Lowest level of a crossing of two quantum wells with 200 meV barriers

In this cross-section the outer rectangles reach to infinity. The inner column is 6 nm wide, and the inner row is 3 nm high.

 1  [2]  3
[4] [5] [6]
 7  [8]  9

Brackets mark the well material, with V = 0 and effective mass m = 0.1. Elsewhere V = 200 meV and m = 0.1. Bound the lowest level E of −∇·c∇ + V in the plane, where c = (38.1/m) meV·nm², and its binding energy below the continuum of the quantum wells. Where is the coarse lower bound's slack?

Bounds, including those on the binding energy, are rounded outwards (lower ones down, upper ones up). Gaps and binding energies come from the printed bounds.

In meV and nm, c = 381.0 throughout. Motion along any one column or row costs at least that line's one-dimensional lowest level ε.

line | well widths | ε ≥
column 1, 4, 7 | 3 nm | 101.9
column 2, 5, 8 | unbounded | 0
column 3, 6, 9 | 3 nm | 101.9
row 1, 2, 3 | 6 nm | 47.6
row 4, 5, 6 | unbounded | 0
row 7, 8, 9 | 6 nm | 47.6

The outermost lines put the continuum's edge between 47.6462 and 47.6463. With ε as the potential along the other axis, and c throughout, the adiabatic bound is E ≥ 36.5 by columns and 37.7 by rows. Hard walls around a 6 nm strip give E ≤ 381.0×π²/36 ≤ 104.5, too high to show binding.

Hersch's method gives each shared border its own number p, and adds p∫ψ² over that border to the energy on one side and −p∫ψ² on the other, which changes nothing in total. Each rectangle then separates into intervals with these Robin coefficients at their ends (c∂ψ/∂n + pψ = 0), and E is at least the lowest rectangle's level. The table gives each interval's two coefficients and its ground state, with rounded constants and coordinates measured within the rectangle, and adds up the exact levels, each rounded down.

rectangle | x ends: ground state | y ends: ground state | level ≥
1 | (open, −218): exp(0.572x) | (−110, open): exp(−0.289y) | 200 − 124.8 − 31.8 = 43.4
2 | (218, 218): sin(0.343x + 0.54) | (−30, open): exp(−0.0787y) | 44.9 − 2.4 = 42.5
3 | (−218, open): exp(−0.572x) | (−110, open): exp(−0.289y) | 200 − 124.8 − 31.8 = 43.4
4 | (open, −88): exp(0.231x) | (110, 110): cos(0.409y − 0.61) | −20.4 + 63.8 = 43.4
5 | (88, 88): cos(0.249x − 0.75) | (30, 30): cos(0.225y − 0.34) | 23.6 + 19.2 = 42.8
6 | (−88, open): exp(−0.231x) | (110, 110): cos(0.409y − 0.61) | −20.4 + 63.8 = 43.4
7 | (open, −218): exp(0.572x) | (open, −110): exp(0.289y) | 200 − 124.8 − 31.8 = 43.4
8 | (218, 218): sin(0.343x + 0.54) | (open, −30): exp(0.0787y) | 44.9 − 2.4 = 42.5
9 | (−218, open): exp(−0.572x) | (open, −110): exp(0.289y) | 200 − 124.8 − 31.8 = 43.4

Hence E ≥ 42.5, set by rectangles 2 and 8. Subdividing tightens this. Each row below uses the optimal p on its grid for the lower bound, and Rayleigh–Ritz with piecewise biquadratic functions for the upper one. Those end in exponential tails.

parts per inner side | per open side | numbers p | lower | upper | gap/binding | time
1 | 1 | 12 | 42.77 | 46.49 | 110% | 6 ms
2 | 2 | 60 | 44.00 | 44.47 | 14% | 10 ms
4 | 4 | 264 | 44.171 | 44.266 | 2.8% | 30 ms
8 | 8 | 1104 | 44.228 | 44.253 | 0.74% | 0.1 s
16 | 17 | 4900 | 44.2448 | 44.2507 | 0.17% | 0.6 s

It binds by 3.3955 to 3.4015 meV (the table divides by the first), where the adiabatic bound allows 10.0 and the certificate 5.2.

With undivided rectangles, the best p makes all 9 levels equal, and their Lagrange multipliers act as probabilities. On the best trial state the 9 inequalities have a total slack of 44.2507 − 42.77 ≈ 1.5. The shares, uncertified, are:

rectangle | multiplier | trial probability | slack
2, 8 (each) | 33.8% | 33.9% | 6.7%
5 | 17.2% | 19.3% | 9.0%
4, 6 (each) | 4.0% | 2.7% | 9.4%
1, 3, 7, 9 (each) | 1.8% | 1.9% | 14.7%
sum as rounded | 100.0% | 100.1% | 100.0%